Casimir bounds for Fe₆Co as a sulfide-bridged trigonal prism with one end capped

Site 1 is Co²⁺ (s = 3/2); sites 2, 3, 4 are Fe³⁺ (s = 5/2); sites 5, 6, 7 are Fe²⁺ (s = 2). H = Σ J Sᵢ·Sⱼ over 12 bonds (model values, cm⁻¹):
J = 300 on 2–3, 2–4, 3–4
J = 250 on 2–5, 3–6, 4–7
J = 200 on 1–2, 1–3, 1–4
J = 150 on 5–6, 5–7, 6–7
Bound E₀, the lowest of its 108,000 energies, by splitting H into solvable pieces.

Bounds, including those in the coupled state's steps, are rounded outwards (lower ones down, upper ones up). Gaps, the slack and its shares come from the printed numbers.

If H is a sum of pieces, E₀ is at least the sum of their lowest eigenvalues. S(A) sums the spins on the sites A, so S(A)² = Σ s(s+1) + 2Σ Sᵢ·Sⱼ. Two such spins of sizes a and b, coupled to c (written a ⊗ b → c), have S(A)·S(B) = [c(c+1) − a(a+1) − b(b+1)]/2. Images are under the 6 symmetries generated by (3 4)(6 7) and (2 3)(5 6).

Minimizing each bond, E₀ ≥ −3×200×(3/2)×(5/2 + 1) − 3×300×(5/2)×(5/2 + 1) − 3×250×2×(5/2 + 1) − 3×150×2×(2 + 1) = −18975. That would need S₂·S(1,3,4,5) = −5.25 − 2×8.75 − 7 = −29.75, below its minimum −23.75.

A star is a site with some of its neighbours. A linear program shares the couplings among stars:
  150 S₂·S(1,3,4,5) ≥ −150×(5/2)×(17/2 + 1) = −3562.5; likewise S₃·S(1,2,4,6) and S₄·S(1,2,3,7)
  25 S₁·S(2,3,4) ≥ −25×(3/2)×(15/2 + 1) = −318.75
  75 S₅·S(2,6,7) ≥ −75×2×(13/2 + 1) = −1125; likewise S₆·S(3,5,7) and S₇·S(4,5,6)
  25 S₂·S(1,5) ≥ −25×(5/2)×(7/2 + 1) = −281.25; likewise S₃·S(1,6) and S₄·S(1,7)
Pairs in several pieces get their full J: 150 + 2×25 = 200 on 1–2; 2×150 = 300 on 2–3; 150 + 75 + 25 = 250 on 2–5; 2×75 = 150 on 5–6 (and pairs equivalent by symmetry). So E₀ ≥ −3×3562.5 − 318.75 − 3×1125 − 3×281.25 = −15225. No weights do better: ⟨Sᵢ·Sⱼ⟩ = −4.25 on 1–2, 1–3, 1–4; −6.25 on 2–3, 2–4, 3–4; −7 on 2–5, 3–6, 4–7; −4 on 5–6, 5–7, 6–7 obeys all such inequalities at this energy. But it makes S(1,2,3,4)² = 30 + 2×(−3×4.25 − 3×6.25) = −33, below its minimum 0.

Adding triangles and tetrahedra:
  100 S(1,2,3,4)² ≥ 0
  50 S(2,3,4)² ≥ 50×(1/2)×(3/2) = 37.5
  75 S(5,6,7)² ≥ 0
  250 S₂·S₅ ≥ −250×2×(5/2 + 1) = −1750; likewise S₃·S₆ and S₄·S₇
Pairs in several pieces get their full J: 200 + 100 = 300 on 2–3 (and pairs equivalent by symmetry). Subtract the squares' s(s+1) terms, 100×3.75 + 450×8.75 + 225×6 = 5662.5. So E₀ ≥ 37.5 − 3×1750 − 5662.5 = −10875. Bicliques such as S(1,2)·S(3,4) gain nothing.

S(A)², S(B)² and S(A)·S(B) commute, so mixed pieces are solvable too, bonded or not:
  82 S₂·S(1,3,4,5) + 18.5 S(1,3,4,5)² is least at 5/2 ⊗ 11/2 → 3: 82×(−16.25) + 18.5×35.75 = −671.125 [3 images]
  −23 S₅·S(3,4,6,7) + 23.5 S(3,4,6,7)² is least at 2 ⊗ 0 → 2: −23×0 + 23.5×0 = 0 [3 images]
  −37 S₅·S(1,3,4) + 11 S(1,3,4)² is least at 2 ⊗ 5/2 → 9/2: −37×5 + 11×8.75 = −88.75 [3 images]
  63 S₅·S(2,6,7) + 11.5 S(2,6,7)² is least at 2 ⊗ 9/2 → 5/2: 63×(−11) + 11.5×24.75 = −408.375 [3 images]
  −47 S₅·S(3,4) + 15 S(3,4)² is least at 2 ⊗ 3 → 5: −47×6 + 15×12 = −102 [3 images]
  11 S₂·S₅ ≥ −11×2×(5/2 + 1) = −77; likewise S₃·S₆ and S₄·S₇
Pairs in several pieces get their full J: 82 + 2×37 + 2×22 = 200 on 1–2; 37 − 37 = 0 on 1–5; 2×82 + 47 + 37 + 30 + 22 = 300 on 2–3; 82 + 63 + 2×47 + 11 = 250 on 2–5; 47 + 37 + 23 − 23 − 37 − 47 = 0 on 2–6; 2×63 + 47 + 23 − 2×23 = 150 on 5–6 (and pairs equivalent by symmetry). Subtract the squares' s(s+1) terms, 442.5×8.75 + 88.5×3.75 + 265.5×6 = 5796.75. So E₀ ≥ −3×671.125 − 3×88.75 − 3×408.375 − 3×102 − 3×77 − 5796.75 = −9838.5.

Any state's mean energy bounds E₀ from above. A collinear state with 3, 4, 5 down frustrates 1–2, 3–4, 6–7 and gives −2×1875 − 3×1250 − 2×750 − 2×600 + 600 + 750 + 1875 = −6975. In a coupled state Sᵢ acts as gᵢS(A) (projection theorem), with g = 1 at first. Joining A to B adds the energy K times the product S(A)·S(B), where K = Σ J gᵢgⱼ over the bonds between them:
  Align S(1,3) to 4: g = 3/8 for s = 3/2 and 5/8 for s = 5/2, inner bonds 200×3.75 = 750.
  Align S(4,6) to 9/2: g = 4/9 for s = 2 and 5/9 for s = 5/2.
  S(4,6) with S₇, 9/2 ⊗ 2 → 5/2: product (8.75 − 24.75 − 6)/2 = −11, K = 250×(5/9) + 150×(4/9) = 1850/9, energy −20350/9; g scales by (24.75 − 11)/8.75 = 11/7 and −4/7.
  S(1,3) with S(4,6,7), 4 ⊗ 5/2 → 3/2: product (3.75 − 20 − 8.75)/2 = −12.5, K = 200×(3/8)×(55/63) + 300×(5/8)×(55/63) + 250×(5/8)×(44/63) = 42625/126, energy < −4228.67; g scales by (20 − 12.5)/3.75 = 2 and −1.
  S(1,3,4,6,7) with S₅, 3/2 ⊗ 2 → 7/2: product (15.75 − 3.75 − 6)/2 = 3, K = 150×(−44/63) + 150×(4/7) = −400/21, energy −400/7; g scales by (3.75 + 3)/15.75 = 3/7 and 4/7.
  S(1,3…7) with S₂, 7/2 ⊗ 5/2 → 1: product (2 − 15.75 − 8.75)/2 = −11.25, K = 200×(9/28) + 300×(15/28) + 300×(−55/147) + 250×(4/7) = 12525/49, energy < −2875.63.
So E₀ ≤ 750 − 20350/9 − 4228.67 − 400/7 − 2875.63 < −8672.5, with S = 1.

method | certified E₀ | relative gap to −9336.5
12 bonds | ≥ −18975.0 | 103%
+ 49 stars | ≥ −15225.0 | 63%
+ 6 triangles and tetrahedra | ≥ −10875.0 | 16%
+ 6 bicliques | ≥ −10875.0 | 16%
18 pieces as above | ≥ −9838.5 | 5.4%
best mixed pieces found (0.1 s) | ≥ −9827.4 | 5.3%
SDP, ⟨O†O⟩ ≥ 0 for O linear in the spins (6 moments, <0.1 s) | ≥ −10941.4 | 17%
SDP, O quadratic (56 moments, <0.1 s) | ≥ −9515.4 | 1.9%
collinear | ≤ −6975.0 | 25%
coupled | ≤ −8672.5 | 7.1%
matrix-product state (58 multiplets kept, S = 1, 1 s) | ≤ −9336.5 | 0

Uncertified ⟨Sᵢ·Sⱼ⟩, averaged over images, in the matrix-product state (coupled state in brackets): −0.75 (−1.32) on 1–2, −3.52 (−2.88) on 2–3, −6.23 (−6.00) on 2–5, −2.32 (−1.76) on 5–6. The last split's slack, −9336.5 + 9838.5 = 502, divides among its pieces by how far their means in that state (from unrounded correlations) exceed their minima:
piece | mean | minimum | share with images
−23 S₅·S(3,4,6,7) + 23.5 S(3,4,6,7)² | 56 | 0 | 33%
−47 S₅·S(3,4) + 15 S(3,4)² | −71 | −102 | 19%
82 S₂·S(1,3,4,5) + 18.5 S(1,3,4,5)² | −640.3 | −671.125 | 18%
−37 S₅·S(1,3,4) + 11 S(1,3,4)² | −67.6 | −88.75 | 13%
63 S₅·S(2,6,7) + 11.5 S(2,6,7)² | −388.5 | −408.375 | 12%
11 S₂·S₅ | −68.6 | −77 | 5%